A particle in a nonomino

· A · ·
B C D E
F G · ·
· H I ·

A to I are unit squares. Bound the lowest eigenvalue λ of the continuum −∇² in the lettered region, with ψ = 0 on its walls. Which shared edges matter most to the lower bound?

Bounds are rounded outwards (lower ones down, upper ones up). Gaps, losses and percentages come from the printed bounds.

Enlarging the region lowers λ, so the enclosing 4×4 box gives λ ≥ π²(1/16 + 1/16) ≥ 1.233. Rounding it into a disc of the same area 9 also lowers it (Faber–Krahn), so λ ≥ 2.4048²π/9 ≥ 2.018. Along a wall-to-wall chord of length ℓ, the kinetic energy is at least π²/ℓ² per unit probability. Summed over the axis-parallel chords through a point, 1/ℓ² is 1/16 + 1/16 = 1/8 in C; 1/16 + 1/4 = 5/16 in B, G and H; 1/4 + 1/4 = 1/2 in F; 1/16 + 1 = 17/16 in A, D and E; 1/4 + 1 = 5/4 in I. So λ ≥ π²/8 ≥ 1.233.

The inscribed 2×2 rectangle BCFG gives λ ≤ π²/2 ≤ 4.935. A better trial state mixes the normalized ground states of three rectangles, each extended by zero: u₁ on BCFG (2×2, level 4.935), u₂ on ACGH (1×4, level 10.49) and u₃ on BCDE (4×1, level 10.49). Where they overlap, (∫uᵢuⱼ, ∫∇uᵢ·∇uⱼ) is (0.509, 1.58) for u₁u₂; (0.360, 1.12) for u₁u₃; (0.335, 0.415) for u₂u₃. These are rounded to the safe side, and ψ = 10u₁ + 2u₂ + u₃ has ∫ψ² ≥ 133.9 and ∫|∇ψ|² ≤ 633.21, so λ ≤ 4.729.

Hersch's method gives each shared edge its own number p, and adds p∫ψ² over that edge to the energy on one side and −p∫ψ² on the other, which changes nothing in total. Each square then separates into intervals with these Robin coefficients at their ends (∞ at walls), and λ is at least the lowest square's level. The table gives each interval's two coefficients and its ground state, with rounded constants and coordinates measured within the square, and adds up the exact levels, each rounded down.

square | x ends: ground state | y ends: ground state | level ≥
A | (∞, ∞): sin(πx) | (−2.5, ∞): sinh(2.46(1−y)) | 9.86 − 6.08 = 3.78
B | (∞, −0.5): sin(1.17x) | (0, ∞): cos(πy/2) | 1.35 + 2.46 = 3.81
C | (0.5, 2.4): sin(1.39(1−x) + 0.53) | (0.4, 2.5): sin(1.36(1−y) + 0.50) | 1.93 + 1.84 = 3.77
D | (−2.4, 2.5): sinh(2.40(1−x) + 1.9) | (∞, ∞): sin(πy) | −5.76 + 9.86 = 4.10
E | (−2.5, ∞): sinh(2.46(1−x)) | (∞, ∞): sin(πy) | −6.08 + 9.86 = 3.78
F | (∞, −0.5): sin(1.17x) | (∞, 0): sin(πy/2) | 1.35 + 2.46 = 3.81
G | (0.5, ∞): sin(1.84(1−x)) | (1.5, −0.4): sin(0.603y + 0.38) | 3.37 + 0.36 = 3.73
H | (∞, 2.5): sin(2.38x) | (∞, −1.5): sinh(1.29y) | 5.66 − 1.66 = 4.00
I | (−2.5, ∞): sinh(2.46(1−x)) | (∞, ∞): sin(πy) | −6.08 + 9.86 = 3.78

Hence λ ≥ 3.73, set by G. Subdividing tightens this. Each row below uses the optimal p on its grid for the lower bound, and Rayleigh–Ritz with piecewise biquadratic functions for the upper one. Graded parts grow as 1:3:5:… from both ends.

parts per side | numbers p | functions | lower | upper | gap/upper | time
1 | 9 | 19 | 3.79 | 4.26 | 11% | 7 ms
2 equal | 54 | 109 | 3.91 | 4.21 | 7.1% | 20 ms
4 equal | 252 | 505 | 4.03 | 4.18 | 3.6% | 40 ms
8 equal | 1080 | 2161 | 4.104 | 4.166 | 1.5% | 0.1 s
8 graded | 1080 | 2161 | 4.131 | 4.160 | 0.70% | 0.1 s
16 graded | 4464 | 8929 | 4.1506 | 4.1590 | 0.20% | 0.6 s

The certificate's 3.73 closes 80% of the gap between Faber–Krahn's 2.018 and the upper bound 4.1590.

The undivided squares give 3.798 with optimal p. Here one edge at a time is held at p = 0, a plain Neumann cut, and the others are re-optimized.

edge | size of its best p | λ ≥ | loss
C–D | 2.46 | 3.100 | 0.698
A–C | 2.50 | 3.113 | 0.685
G–H | 1.56 | 3.539 | 0.259
F–G | 0.52 | 3.615 | 0.183
B–C | 0.51 | 3.627 | 0.171
H–I | 2.50 | 3.672 | 0.126
C–G | 0.39 | 3.677 | 0.121
D–E | 2.50 | 3.794 | 0.004
B–F | 0.01 | 3.798 | <0.001